The head of the 1 ← 0 band of ²⁴Mg²⁸Si

For the ³Σ⁻ state of ²⁴Mg²⁸Si, with electron spin ignored, let ρ = r/(2.553 Å) > 0 be the scaled bond length and z = 1 − 1/ρ. At rotational quantum number J, in cm⁻¹,

H_J = 0.2003(−d²/dρ² + J(J + 1)/ρ²) + V, V = 125800z² − 160000z³ − 293000z⁴ − 508000z⁵ + 4500000z⁶.

The constant B = 0.2003 belongs to the reduced mass 12.914 u. V was fitted to CCSD(T)/def2-TZVPP energies from 2.25 to 3.16 Å (rms error 3 cm⁻¹ about its unrounded minimum) and made to keep a single well outside that range; the rounded numbers define H_J.

Its eigenvalues are E(v, J), v = 0, 1, …. The R branch has lines R(J) = E(1, J + 1) − E(0, J). Find a J at which they stop rising and turn back, and prove it. All claims are about this model, not about experiment.

Bounds, including derived ones, are rounded outwards (lower ones down, upper ones up). Widths come from the rounded bounds, not all of which are printed.

An uncertified grid solution has rotational constants B₀ = 0.199427 and B₁ = 0.197643. With m = J + 1 the lines are then near 312.11 + 0.39707m − 0.001784m², highest at J ≈ 110.3. The centrifugal term −4Dm³, with D = 0.2003²/125800 = 3.19×10⁻⁷, moves this to 99.46, and the grid's own lines peak at J = 94. A proof needs opposite signs for

R(94) − R(93) = E(1, 95) − E(1, 94) − E(0, 94) + E(0, 93),
R(95) − R(94) = E(1, 96) − E(1, 95) − E(0, 95) + E(0, 94).

Upper bounds alone decide neither. Sharp lower bounds up to v = 1 need a rough one on v = 2. Sturm's theorem gives V ≥ 70300(z + 0.008)² − 11 on z < 1. This Kratzer potential has the exact levels 70300·1.008²·(1 − g/n²) − 11, with g = 70300/0.2003 = 350973.540 and n = v + ½ + √(g + (J + ½)²). Hence E(2, 93) ≥ 2302.3 (n = 602.263111), E(2, 94) ≥ 2338.3 (n = 602.419819), E(2, 95) ≥ 2374.6 (n = 602.578153) and E(2, 96) ≥ 2411.2 (n = 602.738111).

At J = 95, the 2 functions ρ^(765.4 + k) exp(−750ρ), k = 0, 1, have Ritz values θ = 1949.86, 2245.30, rounded up. The residuals (H − θᵢ)φᵢ of the Ritz vectors have the Gram matrix

G ≈ [50.17, −7.555; −7.555, 195.7].

The distances to 2374.6 are d = 424.7, 129.3. Lehmann's lower bounds are the eigenvalues of the matrix form of Temple's formula,

θᵢδᵢⱼ − Gᵢⱼ/√(dᵢdⱼ) ≈ [1949.74, 0.03; 0.03, 2243.79],

namely E(0, 95) ≥ 1949.73 and E(1, 95) ≥ 2243.78.

The table's first two rows take their upper bounds from ρ^765.4 to ρ^766.4, times exp(−750ρ), and each later row adds one power at either end. Widths of enclosures are relative to 2B = 0.4006, the spacing of lines near the band's origin. Bounds that are not printed are kept to 7 decimals. Lehmann's times leave out optimizing the Kratzer potential and the exponents.

lower bounds | width of E(0, 95) | width of E(1, 95) | R(94) − R(93) | R(95) − R(94) | time
Kratzer | 8950% | 25100% | [−137, 137] | [−137, 137] | 200 ms
Lehmann, 2 functions | 32% | 379% | [−1.7, 1.7] | [−1.7, 1.7] | 20 ms
Lehmann, 4 functions | 0.083% | 373% | [−1.5, 1.5] | [−1.6, 1.5] | 30 ms
Lehmann, 6 functions | 0.027% | 0.77% | [−0.0029, 0.0034] | [−0.0083, −0.0015] | 30 ms
Lehmann, 8 functions | 5.0×10⁻⁵% | 0.081% | [0.00002, 0.00064] | [−0.00521, −0.00450] | 30 ms
Lehmann, 10 functions | 2.5×10⁻⁵% | 0.0014% | [0.000344, 0.000356] | [−0.004842, −0.004829] | 30 ms
Lehmann, 12 functions | 2.5×10⁻⁵% | 7.5×10⁻⁵% | [0.0003501, 0.0003508] | [−0.0048354, −0.0048346] | 40 ms

Both signs are first decided with 8 functions. The last row gives

J | E(0, J) | E(1, J + 1) | R(J)
93 | [1876.6065412, 1876.6065413] | [2208.6554868, 2208.6554870] | [332.0489455, 332.0489458]
94 | [1913.0202453, 1913.0202454] | [2245.0695413, 2245.0695416] | [332.0492959, 332.0492963]
95 | [1949.7977749, 1949.7977750] | [2281.8422359, 2281.8422362] | [332.0444609, 332.0444613]

So the R branch of ²⁴Mg²⁸Si turns back at J = 94, about 19.9 cm⁻¹ above the band's origin. The rigid estimate 110.3 is 16 lines too late, and the corrected one, 99.46, is 5 lines too late.

Gaps and ratios use the printed bounds unless stated. Intermediate decimals and uncertified values are each rounded from full precision, but the formula for the lines and both estimates of J use the printed constants.